Bound states of a tree with twelve attractive vertices and three leads

The wires are AB, BC, CD, DE, EF, EG, FI, GH, HJ, IK, JL, JM, MN of length 1. Half-infinite leads start at M and N (two of them). A continuous ψ has the energy ∫ψ′² + Σαψ(vertex)², with α = −2 at A, B, C, D, F, G, H, I, J, K, L and M; α = 0 at E and N. Count the levels λ = −κ² below the continuum, and bound them.

Bounds on λ and κ are rounded outwards (lower ones down, upper ones up), and for the supersolution κ coth κℓ is rounded down and κ/sinh κℓ up. Percentages and factors come from the printed bounds, and are rounded up.

For given vertex values, named after the vertices, the least energy is approached with ψ linear on the wires and nearly constant on the leads:

−A² + 3E² + J² − K² − L² + N² − 2AB − 2BC − 2CD − 2DE − 2EF − 2EG − 2FI − 2GH − 2HJ − 2IK − 2JL − 2JM − 2MN
= −(A + B)² + (B − C)² − (C + D)² + (D − E)² − (K + I)² + (I − F)² − (F + E)² + 3(E − G/3)² − (1/3)(G + 3H)² + 3(H − J/3)² − (L + J)² + (5/3)(J − 3M/5)² − (3/5)(M + 5N/3)² + (8/3)N².

With seven negative squares, there are exactly seven negative levels.

Cutting every wire at its midpoint lowers all levels, and forcing ψ = 0 at a vertex's neighbours raises the lowest. Either way, each attractive vertex is left at the centre of a star, whose κ solves one equation.

vertex | cut star | pinned star
A, K, L | κ[tanh(κ/2)] = 2, κ ≤ 2.4 | κ[coth(κ)] = 2, κ ≥ 1.91
B, C, D, F, G, H, I | κ[2 tanh(κ/2)] = 2, κ ≤ 1.544 | unbound: Σ1/ℓ = 2 ≥ 2
J | κ[3 tanh(κ/2)] = 2, κ ≤ 1.223 | unbound: Σ1/ℓ = 3 ≥ 2
M | κ[1 + 2 tanh(κ/2)] = 2, κ ≤ 1.028 | unbound: Σ1/ℓ = 2 ≥ 2

So −5.76 ≤ λ₁ ≤ −3.64.

For given vertex values, the least energy plus κ²∫ψ² is a quadratic form. Its matrix Q has the diagonal α + κ×(leads) + Σκ coth κℓ and the off-diagonals −κ/sinh κℓ. At κ = 2.07, (κ coth κℓ, κ/sinh κℓ) is (2.136, 0.531) for ℓ = 1. Rounded down and applied to (51, 13, 4, 2, 1, 3, 1, 1, 11, 1, 43, 4, 1, 1), Q gives

A: 0.136×51 − 0.531×13 = 0.033
B: 2.272×13 − 0.531×(51 + 4) = 0.331
C: 2.272×4 − 0.531×(13 + 2) = 1.123
D: 2.272×2 − 0.531×(4 + 1) = 1.889
E: 6.408×1 − 0.531×(2 + 3 + 1) = 3.222
F: 2.272×3 − 0.531×(1 + 11) = 0.444
G: 2.272×1 − 0.531×(1 + 1) = 1.21
H: 2.272×1 − 0.531×(1 + 1) = 1.21
I: 2.272×11 − 0.531×(3 + 43) = 0.566
J: 4.408×1 − 0.531×(1 + 4 + 1) = 1.222
K: 0.136×43 − 0.531×11 = 0.007
L: 0.136×4 − 0.531×1 = 0.013
M: 4.342×1 − 0.531×(1 + 1) = 3.28
N: 6.276×1 − 0.531×1 = 5.745

Such a positive vector with no negative row (a supersolution) makes Q positive semidefinite, so λ₁ ≥ −4.2849. In general Q has one negative pivot for each level below −κ². Take the pivots from A to N.

At κ = 2.066 they are 0.133, 0.145, 0.315, 1.37, 6.19, 2.22, 2.22, 2.14, 2.14, 4.27, 0.0011, 0.067, 4.20, 6.20, and at 2.065 the negative ones are D's −8.8 and K's −6.8×10⁻⁵, so −4.2684 ≤ λ₁, λ₂ ≤ −4.2642.
At κ = 2.002 they are 0.076, −1.82, 2.32, 2.02, 6.08, 2.10, 2.10, 2.01, 2.01, 4.08, −0.075, 0.0020, 1.31, 5.85, and at 2.001 the negative ones are B's −1.9, K's −0.076 and M's −1.6, so −4.0081 ≤ λ₃ ≤ −4.0040.
At κ = 1.309 they are −0.485, 2.23, 0.769, 0.274, 2.42, 0.789, 0.716, 0.218, −0.064, 11.7, −0.585, 0.252, 0.919, 3.50, and at 1.308 the negative ones are A's −0.49, I's −0.11, K's −0.67 and M's −3.3, so −1.7135 ≤ λ₄ ≤ −1.7108.
At κ = 1.228 they are −0.542, 2.06, 0.616, −0.088, 11.4, 0.863, 0.859, 0.197, 0.186, −0.949, −3.25, 0.233, 0.347, 2.13, and at 1.227 the negative ones are A's −0.54, D's −0.093, J's −1.1, K's −3.3 and M's −0.29, so −1.5080 ≤ λ₅ ≤ −1.5055.
At κ = 0.983 they are −0.697, 1.66, 0.164, −3.85, 4.10, 0.428, 0.353, −1.47, −0.956, 2.68, −0.0074, 1.84, 0.629, 2.11, and at 0.982 the negative ones are A's −0.70, D's −3.9, H's −1.5, I's −0.96, K's −0.013 and N's −1.7, so −0.9663 ≤ λ₆ ≤ −0.9643.
At κ = 0.571 they are −0.894, 1.22, −0.525, 1.92, 2.85, −0.102, 0.869, −0.820, 11.6, 1.24, −1.04, −1.57, 0.400, 0.0034, and at 0.57 the negative ones are A's −0.89, C's −0.53, F's −0.10, H's −0.83, K's −1.0, L's −1.6 and N's −0.012, so −0.3261 ≤ λ₇ ≤ −0.3249.

Against those upper bounds, κ² of the deepest cut stars overstates the binding energies by at most 36%, 36%, 44%, 40%, 59%, a factor of 2.5 and a factor of 7.4, and the supersolution, with κ set just above the numerical ground state's, overstates the first by at most 0.49%.

With R the inverse of the zero-energy form's matrix, changing one α by −1/Rᵥᵥ makes that form singular, and a level passes through zero.

vertex | α | Rᵥᵥ | the count becomes
A | −2 | 3/8 | 8 for α < −14/3
B | −2 | 11/8 | 8 for α < −30/11 ≈ −2.73
C | −2 | 3/8 | 8 for α < −14/3
D | −2 | 11/8 | 8 for α < −30/11 ≈ −2.73
E | 0 | 3/8 | 8 for α < −8/3
F | −2 | −5/8 | 6 for α ≥ −2/5
G | −2 | 3/8 | 8 for α < −14/3
H | −2 | 3/8 | 8 for α < −14/3
I | −2 | 3/8 | 8 for α < −14/3
J | −2 | 3/8 | 8 for α < −14/3
K | −2 | −5/8 | 6 for α ≥ −2/5
L | −2 | −5/8 | 6 for α ≥ −2/5
M | −2 | −5/8 | 6 for α ≥ −2/5
N | 0 | 3/8 | 8 for α < −8/3